Closing an energy window from both sides: 5 electrons in 5 orbitals of the radical cation of [3]radialene with its C2–C5 bond stretched to 2.20 Å

C₆H₆⁺, the radical cation of [3]radialene (SMILES C=C1C(=C)C1=C, with its heavy atoms numbered from the left), with its C2–C5 bond stretched from 1.43 to 2.20 Å. Bond lengths in Å: C1–C2 1.27; C2–C3, C3–C5 1.37. We keep 5 electrons in 5 localized ROHF/6-31G orbitals of the doublet, and freeze the other 36. Filled in the mean field: 1 = π(C2–C3–C5), 2 = π(C1–C2). Half filled: 3 = p(C4). Empty: 4 = π*(C1–C2), 5 = π*(C2–C3).

H = Σ h_pq E_pq + ½ Σ (pq|rs)(E_pq E_rs − δ_qr E_ps), where E_pq = a_p†a_q + b_p†b_q, and a and b annihilate up and down electrons. Our bounds are for this finite model, defined by these rounded integrals, with h_pq = h_qp, (pq|rs) = (qp|rs) = (rs|pq) and all others zero. All energies are in millihartree.
h11 = −1904, h22 = −1847, h33 = −1438, h44 = −1498, h55 = −1653, h13 = 2, h15 = −52, h24 = 185, h35 = 124
(11|11) = 421, (11|22) = 273, (11|33) = 288, (11|44) = 274, (11|55) = 383, (22|22) = 475, (22|33) = 190, (22|44) = 481, (22|55) = 405, (33|33) = 482, (33|44) = 189, (33|55) = 259, (44|44) = 514, (44|55) = 410, (55|55) = 506
(12|12) = 4, (13|13) = 32, (14|14) = 3, (15|15) = 82, (23|23) = 1, (24|24) = 143, (25|25) = 13, (34|34) = 1, (35|35) = 31, (45|45) = 14
(11|13) = −11, (11|15) = −52, (11|24) = −67, (11|35) = −14, (22|13) = −31, (22|15) = 70, (22|24) = −19, (22|35) = −56, (33|13) = 69, (33|15) = −18, (33|24) = −35, (33|35) = 56, (44|13) = −31, (44|15) = 69, (44|24) = 3, (44|35) = −57, (55|13) = −29, (55|15) = 50, (55|24) = −94, (55|35) = −60
(12|14) = −3, (12|23) = −2, (12|25) = 6, (12|34) = 2, (12|45) = −6, (13|15) = −12, (13|24) = 9, (13|35) = 22, (14|23) = 2, (14|25) = −6, (14|34) = −2, (14|45) = 6, (15|24) = −20, (15|35) = −26, (23|25) = −4, (23|34) = −1, (23|45) = 3, (24|35) = 16, (25|34) = 3, (25|45) = −11, (34|45) = −3

We want a narrow window on the energy E of the lowest doublet. Is the lower bound or the trial state more at fault? The variational 2-RDM (two-electron reduced density matrix) lower bound, or bootstrap, is a semidefinite program. Its unknowns are the one- and two-body moments (expectation values), and it minimizes ⟨H⟩ under conditions that the true state meets. The moments that it finds, the minimizer, need not be those of any state. They can be taken real, and averaged over spin rotations and the changes of orbitals' signs that leave H unchanged. For an open shell, averaging over rotations makes the program smaller but the bound weaker. We start with the sum rules ⟨N⟩ = 5, ⟨E_pq N⟩ = 5⟨E_pq⟩ and ⟨S²⟩ = ¾, and with ⟨O†O⟩ ≥ 0 for every O that removes two electrons (the P condition), adds two (Q) or moves one (G). At each step we try further conditions, going on to larger ones, up to a limit, if none gains much. We shortlist them by their results, and from that list keep the cheapest that gains at least two thirds as much as the best. We then try some larger trial states, and take the smallest that would gain more than that condition did. As if full CI were out of reach, we allow at most 63 coefficients.

For orbital 1, say, α1 = a1†a1, β1 = b1†b1, α1′ = 1 − α1, n1 = E11, m1 = 2 − n1, S1 is its spin, and z1, s1 and d1 project on zero, single and double occupation. A configuration lists the number of electrons in each orbital. The upper bound comes from a cheap configuration-interaction (CI) trial state, here CI in the configurations 22100, 20120 and 02102, at −6069.698. Its main configurations, with their weights rounded down, are 22100 96.1%, 20120 3.2%, 02102 0.56%. We start from the minimizer's likeliest configuration, and add others, now and later, in order of their gains in perturbation theory. Numbers are computed in floating point unless they are called proved. Proved bounds are rounded outwards. Unproved energies and gains can be off by 1 in their last digit, as we round them so that they add up. Working uses the printed numbers, an expectation value given without working uses the unrounded moments, and a 0 may be a small number rounded.

Step 1. P, Q and G give −6078.517, which leaves a gap of 8.819. We show a few of the moments, rounded, in units of 10⁻⁴. We mostly pick ones that differ a lot from the trial state's, or that a test below depends on.
moment | meaning | trial state | minimizer
d5 | π*(C2–C3) doubly occupied | 56 | 137
m1n5 | holes in π(C2–C3–C5) times electrons in π*(C2–C3) | 225 | 528
S1·S3 | spin correlation of π(C2–C3–C5) and p(C4) | 0 | −97
S3·S4 | spin correlation of p(C4) and π*(C1–C2) | 0 | 132
S3·S5 | spin correlation of p(C4) and π*(C2–C3) | 0 | −109
E51 | an electron from π(C2–C3–C5) to π*(C2–C3) | 0 | 341
E51² | a pair from π(C2–C3–C5) to π*(C2–C3) | −1470 | −1950
Against the trial state, the minimizer changes the terms of H that move no electrons by +13.34. Among the others, it saves most on moving an electron from π(C2–C3–C5) to π*(C2–C3) (−5.97), then a pair from π(C2–C3–C5) to π*(C2–C3) (−3.94), then two electrons from π(C2–C3–C5) and π(C1–C2) to π*(C1–C2) and π*(C2–C3) (−3.33).

Erdahl's T1 condition is ⟨O†O + OO†⟩ ≥ 0 for any sum O of products of three annihilators. The three-body terms cancel. T2 is like T1, but for products of a creator followed by two annihilators. The negative eigenvalues of the whole T1 matrix, over spin orbitals, add up to −1271 in those units, with most weight on products of the orbitals 135 (26%), 234 (25%), 245 (18%) and 133 (8%). Those of T2 add up to −4279, led by 5†35 (9%), 4†34 (8%), 3†24 (7%) and 1†24 (7%).

To find the numbered tests, we scan thousands of simple inequalities at the minimizer, and pick a few that it breaks, favouring short ones with a large estimated gain.

(1) X = α3 + α5 − α1′ takes integer values, so X(X − 1) ≥ 0.
⟨½X(X − 1)⟩ = ⟨α1′ − α1′α3 − α1′α5 + α3α5⟩ = 145 − 129 − 131 + 54 = −61, which is impossible. The trial state gives 0.

(2) W = 2 S3·S5 + S4·S5 vanishes unless π*(C2–C3) has an unpaired electron. If only orbital 3 has one too, W ≥ −3/2, and if only 4 has, W ≥ −¾. If both have, W is ¾ in the quartet and −¾ ± ½√3 in the doublets. So, rounding down, W ≥ −(13/8) s5.
⟨(13/8) s5 + 2 S3·S5 + S4·S5⟩ = (13/8)(48) + 2(−109) + (−15) = −155, which is impossible. The trial state gives 0.

Braces limit O to some orbitals. Three sets in braces give the orbitals for each of O's three factors. Doublet or quartet limits O to that spin. We can ask that a few orbitals have a positive reduced density matrix, with only the electron numbers and spins that the other orbitals can complete. Its higher moments are new unknowns, shared with any other condition on those orbitals.
A condition's cost is its number of Lagrange multipliers: one for an equation or inequality, and r(r + 1)/2 for each spin block with r rows, which makes 1000 for P, Q and G. Its least eigenvalue is that of its matrix at the current minimizer, in the moments' units, with a row for each distinct product of operators. Its gain is the rise in the bound when we add it and solve again. A density matrix has a row for each allowed state. Higher moments are chosen to make the least eigenvalue as large as possible, even where kept conditions share them.
To search for good orbitals for a type of condition, we estimate the gains of many choices, solve with up to three of the most promising, and list the best. Other candidates may just take the orbitals of a numbered test. In all we solve with 13 conditions, and list 7.
condition | cost | least eigenvalue | gain
(2) alone | 1 | – | 0.211
(1) alone | 1 | – | 0.562
T1 on {1}{3}{1,3,5} | 11 | −63 | 1.134
T2 on {1,3,5}†{3}{3,5} | 51 | −76 | 0.828
doublet T2 on {1,3,5}†{2,4}{2,4} | 78 | −134 | 1.243
density matrix of {3,4,5} | 103 | −15 | 0.501
T1 on {1,2,3,5} | 220 | −63 | 1.861
We keep doublet T2 on {1,3,5}†{2,4}{2,4}, and the gap falls to 7.576.

We can also lower the upper bound. The trial state has 3 coefficients, one for each spin-adapted configuration, and we try some with more.
trial state | coefficients | fall in energy
the same CI with 12101, 12002, 11111 and 00122 added | 12 | 4.069
the same CI with 12101, 12002, 11111, 00122, 21011, 02201, 20102 and 11210 added | 18 | 4.830
CISD (up to two electrons moved from 22100) | 46 | 4.821
multireference CISD (up to two electrons moved from 22100 or 20120) | 63 | 5.571
We move to the same CI with 12101, 12002, 11111 and 00122 added, at −6073.767, and the gap falls to 3.507.

Step 2.
moment | meaning | trial state | minimizer
n5 | electrons in π*(C2–C3) | 208 | 309
m1n5 | holes in π(C2–C3–C5) times electrons in π*(C2–C3) | 350 | 472
m2n5 | holes in π(C1–C2) times electrons in π*(C2–C3) | 19 | 181
S2·S5 | spin correlation of π(C1–C2) and π*(C2–C3) | 2 | 27
E51 | an electron from π(C2–C3–C5) to π*(C2–C3) | 279 | 336

The negative eigenvalues of T1 add up to −495, led by 245 (19%), 135 (18%), 234 (10%) and 133 (9%). Those of T2 add up to −1829, led by 1†24 (7%), 2†15 (6%), 5†35 (6%) and 4†15 (5%).

(3) The spin of π*(C2–C3) can couple to π(C1–C2) only while that holds one electron, and S2·S5 is −¾ in a singlet and ¼ in a triplet. So S2·S5 ≤ ¼ s2.
⟨¼ s2 − S2·S5⟩ = ¼(53) − 27 = −13.75, which is impossible. The trial state gives 0.4.

(4) X = n5 − m1, the electrons in π(C2–C3–C5) and π*(C2–C3) less 2, takes integer values, so X² ≥ X.
⟨X⟩ = ⟨n5 − m1⟩ = 309 − 253 = 56
⟨X²⟩ = ⟨m1 + n5 + 2 z1 + 2 d5 − 2 m1n5⟩ = 253 + 309 + 2(93) + 2(115) − 2(472) = 34
⟨½X(X − 1)⟩ = ½(34) − ½(56) = −11, which is impossible. The trial state gives 0.

T2′ extends T2 by letting each of its two squares add its own single annihilators, on any of the same orbitals, to O.
We solve with 13 conditions, and list 7.
condition | cost | least eigenvalue | gain
(4) alone | 1 | – | 0.031
(4) for every choice of orbitals | 10 | – | 0.031
(3) for every choice of orbitals | 20 | – | 0.105
T2′ on {2,5} | 81 | −25 | 0.091
doublet T2 on {1,5}†{3,5}{1,3,5} | 136 | −35 | 0.381
T1 on {1,2,3,5} | 220 | −36 | 0.978
T1 on {1,5}{2,3,5}{1,2,3,4} | 480 | −39 | 1.207
We keep T1 on {1,2,3,5}, and the gap falls to 2.529.

trial state | coefficients | fall in energy
the same CI with 21011 and 02201 added | 15 | 0.549
CI with a fixed number of electrons in each group of orbitals (2 in {1,5}, 2 in {2,4}, 1 in {3}) | 17 | −0.522
CI with at most one singly occupied orbital | 30 | −2.137
multireference CISD (up to two electrons moved from 22100 or 20120) | 63 | 1.502
We move to multireference CISD (up to two electrons moved from 22100 or 20120), at −6075.269, and the gap falls to 1.027.

Step 3.
moment | meaning | trial state | minimizer
m1m2 | holes in π(C2–C3–C5) times holes in π(C1–C2) | 28 | 92
m2n5 | holes in π(C1–C2) times electrons in π*(C2–C3) | 40 | 126
S2·S5 | spin correlation of π(C1–C2) and π*(C2–C3) | 4 | 13
E52² | a pair from π(C1–C2) to π*(C2–C3) | −235 | −627
E42E53 | electrons from π(C1–C2) to π*(C1–C2) and from p(C4) to π*(C2–C3) | −285 | −451
Against the trial state, the minimizer changes the terms of H that move no electrons by +1.40. Among the others, it saves most on moving two electrons from π(C1–C2) and p(C4) to π*(C1–C2) and π*(C2–C3) (−0.56), then a pair from π(C1–C2) to π*(C2–C3) (−0.51), then two electrons from π(C2–C3–C5) and π(C1–C2) to π*(C1–C2) and π*(C2–C3) (−0.48).

The negative eigenvalues of T1 add up to −214, led by 245 (18%), 145 (14%), 135 (11%) and 233 (9%). Those of T2 add up to −1012, led by 4†24 (6%), 5†35 (6%), 2†15 (6%) and 5†15 (6%).

(5) This tests the amplitude for moving two electrons from π(C2–C3–C5) and π*(C1–C2) to π(C1–C2) and π*(C2–C3) with the T1 operators u = a2a4b5, v = b2a4a5 and w = a1a4b4, writing (u,v) for ⟨u†v + vu†⟩.
(u,u) = ⟨α2α4β5 + α2′α4′β5′⟩ = ⟨α2′ − α2′α4 − α2′β5 + α4β5⟩ = 358 − 344 − 36 + 23 = 1
(v,v) = ⟨β2α4α5 + β2′α4′α5′⟩ = ⟨β2′ − β2′α4 − β2′α5 + α4α5⟩ = 358 − 336 − 36 + 14 = 0
(w,w) = ⟨α1α4β4 + α1′α4′β4′⟩ = ⟨α1′ − α1′α4 − α1′β4 + α4β4⟩ = 116 − 15 − 20 + 332 = 413
(u,v) = ⟨−a2†b5†b2a5⟩ = 8
(u,w) = ⟨a2†b5†b4a1⟩ = 49
(v,w) = ⟨−a5†b2†b4a1⟩ = 18
For O = 8u − 5v − w, (O,O) = 64(1) + 25(0) + 413 − 80(8) − 16(49) + 10(18) = −767, which is impossible. The trial state gives 154.

We solve with 9 conditions, and list 5.
condition | cost | least eigenvalue | gain
(5) for every choice of orbitals | 120 | – | 0.061
T1 on {1,5}{2,3,5}{1,2,3,4} | 480 | −11 | 0.229
T2′ on {1,3,5} | 606 | −7.6 | 0.126
T2 on {2,4}†{1,3,5}{2,3,4} | 731 | −14 | 0.181
all of T1 | 875 | −15 | 0.607
We keep all of T1, and the gap falls to 0.420.

We have no larger trial state left to try within the limit on coefficients, so this one stays from now on.

Step 4.
moment | meaning | trial state | minimizer
m1 | holes in π(C2–C3–C5) | 231 | 241
m2 | holes in π(C1–C2) | 683 | 694
n5 | electrons in π*(C2–C3) | 258 | 268
E51 | an electron from π(C2–C3–C5) to π*(C2–C3) | 339 | 335
E42E53 | electrons from π(C1–C2) to π*(C1–C2) and from p(C4) to π*(C2–C3) | −285 | −367

The whole T1 matrix has hardly any negative part. The negative eigenvalues of T2 add up to −65, led by 3†15 (14%), 5†35 (13%), 5†15 (11%) and 4†24 (11%).

Three-positivity is ⟨O†O⟩ ≥ 0 for every O with terms of degree one and three, with the three-body moments as new unknowns.
We solve with 16 conditions, and list 8.
condition | cost | least eigenvalue | gain
T2′ on {1,2} | 81 | 8.1 | 0.000
doublet T2 on {1,2,3,4,5}†{3}{3,4,5} | 325 | −0.86 | 0.002
T1 on {1,5}{2,3,5}{1,2,3,4} | 480 | 0.01 | 0.000
density matrix of {1,3,4,5} | 750 | −0.17 | 0.142
three-positivity on {1,3,5} | 1094 | −0.93 | 0.010
quartet T2 | 1275 | −3.1 | 0.041
T2′ on {1,3,4,5} | 2928 | −3.8 | 0.033
T2′ on {1,3,4,5}†{1,2,3,4,5}{1,2,3,4,5} | 6925 | −9.5 | 0.244
The last addition has cut the gain of T1 on {1,5}{2,3,5}{1,2,3,4} from 0.229 to 0.000. We keep T2′ on {1,3,4,5}†{1,2,3,4,5}{1,2,3,4,5}, and the gap falls to 0.176.

We stop here, as the gap is under 0.3.

These four additions cost 8098. Leaving out each addition in turn would lose 0.000, 0.000, 0.008 and 0.244. So T1 on {1,2,3,5}, for one, could now be dropped. For comparison, with the last trial state, P, Q and G would leave 0.420 with all of T1 at a cost of 875, or 0.123 with all of T2′ at a cost of 10455.

For the member of the multiplet with Sz = S, which S₊ annihilates, instead of the average over rotations, P, Q and G alone would cost 2795 and leave an energy gap of 1.184.

For the conditions that we kept, the Lagrange multipliers write H as a constant plus terms with nonnegative expectation values (a sum-of-squares certificate, too long to print). Rounding them and the trial state, checking in exact arithmetic and rounding the result outwards proves −6075.446 ≤ E ≤ −6075.268.
Evaluating the certificate in the trial state shows where the remaining gap is, rounded so as to add up: 0.011 in P, 0.022 in Q, 0.036 in G, 0.010 in all of T1 and 0.097 in T2′ on {1,3,4,5}†{1,2,3,4,5}{1,2,3,4,5}. The other conditions have under 0.001 each. Full CI, which is affordable here, gives −6075.342, so 0.073 of the gap is the trial state's own error.